Two electrons in a prolate quantum dot

Two electrons in a trap with frequencies 2, 2 and 1 have the relative Hamiltonian H = p² + ¼[4(x² + y²) + z²] + λ/r on ℝ³, in oscillator units, with λ = 6. E₁ ≤ E₂ ≤ … are its singlet levels that are odd in z, with angular momentum 1 about that axis.

Bounds, including ρ, are rounded outwards (lower ones down, upper ones up). Gaps come from the printed numbers.

At λ = 0, the levels (i + ½) + 2(j + 1), with i odd and j = 1, 3, …, begin with 5.5 at (1, 1), 7.5 at (3, 1), 9.5 at (1, 3), 9.5 at (5, 1), 11.5 at (3, 3), 11.5 at (7, 1) and 13.5 at (1, 5). The tangent 6/r ≥ 9/2.67 − 3r²/2.67³ takes 0.6304 off each squared trap frequency, leaving modes 0.6079 and 1.8356. So E₁ ≥ 7.953 from 3.3708 + 1.5 × 0.6079 + 2 × 1.8356 and E₂ ≥ 9.169 from 3.3708 + 3.5 × 0.6079 + 2 × 1.8356.

Trial functions are rᵏ Y(l, m = 1) exp(−0.35r²), with θ the angle from the z axis and |l| ≤ k ≤ D. H sends rᵏ to [l(l + 1) − k(k + 1)]rᵏ⁻² + λrᵏ⁻¹ + (1.4k + 2.1)rᵏ + (0.51 − 0.75 cos²θ)rᵏ⁺², and between l = 2, 4 and 6, cos²θ has diagonal 3/7, 37/77, 27/55 and couplings √(8/147) and √(280/4719).

Levels rise with λ, and if Eₙ₊₁ ≥ ρ, a state with mean η < ρ and variance σ² proves Eₙ ≥ η − σ²/(ρ − η). So start from E₇ ≥ 13.5, and raise λ while the Ritz value of E₆ (D = 28) stays under that.
λ | Ritz values just below η | η − σ²/(ρ − η) | from here on
5.3 | 9.60, 11.33, 11.74, 13.15 | 13.4544 − (9.5×10⁻⁹)/(13.5 − 13.4544) | E₆ ≥ 13.454
6 | 8.25, 9.86, 11.57, 12.01 | 13.3606 − (1.8×10⁻⁸)/(13.454 − 13.3606) | E₅ ≥ 13.36
6 | 8.25, 9.86, 11.57 | 12.0143 − (9.7×10⁻¹¹)/(13.36 − 12.0143) | E₄ ≥ 12.014

At λ = 6, take ρ = 12.014. On the lowest three Ritz vectors, each negative eigenvalue μ of H − ρ against (H − ρ)² gives one of Lehmann's lower bounds ρ + 1/μ, from E₃ down. E₁'s gap is relative to its Coulomb shift 2.75.
D | functions | E₃ | E₂ | E₁ | σ² for E₁ | gap | time
4 | 4 | [9.31, 12.75] | [8.11, 10.83] | ≤ 8.363 | 0.41 | – | 8 ms
6 | 9 | [9.68, 12.11] | [8.23, 10.10] | ≤ 8.263 | 0.098 | – | 10 ms
8 | 16 | [9.92, 11.83] | [8.25, 9.91] | [7.30, 8.25] | 0.015 | 35% | 10 ms
12 | 36 | [11.36, 11.58] | [9.8580, 9.8615] | [8.245963, 8.246002] | 0.00014 | 0.0014% | 20 ms
16 | 64 | [11.5653, 11.5694] | [9.860859, 9.860886] | [8.24599148, 8.24599166] | 6.5×10⁻⁷ | 6.5×10⁻⁶% | 40 ms
24 | 144 | [11.56927088, 11.56927107] | [9.860882150, 9.860882152] | [8.245991624, 8.245991625] | 5.5×10⁻¹² | 3.6×10⁻⁸% | 0.097 s
For E₁ alone, ρ = 9.169 would have served too. E₁'s trial state has weights 0.7584, 0.2122, 0.0269, 0.0023, 0.0002 in l = 2, 4, 6, 8, 10, and under 0.0001 in each other l.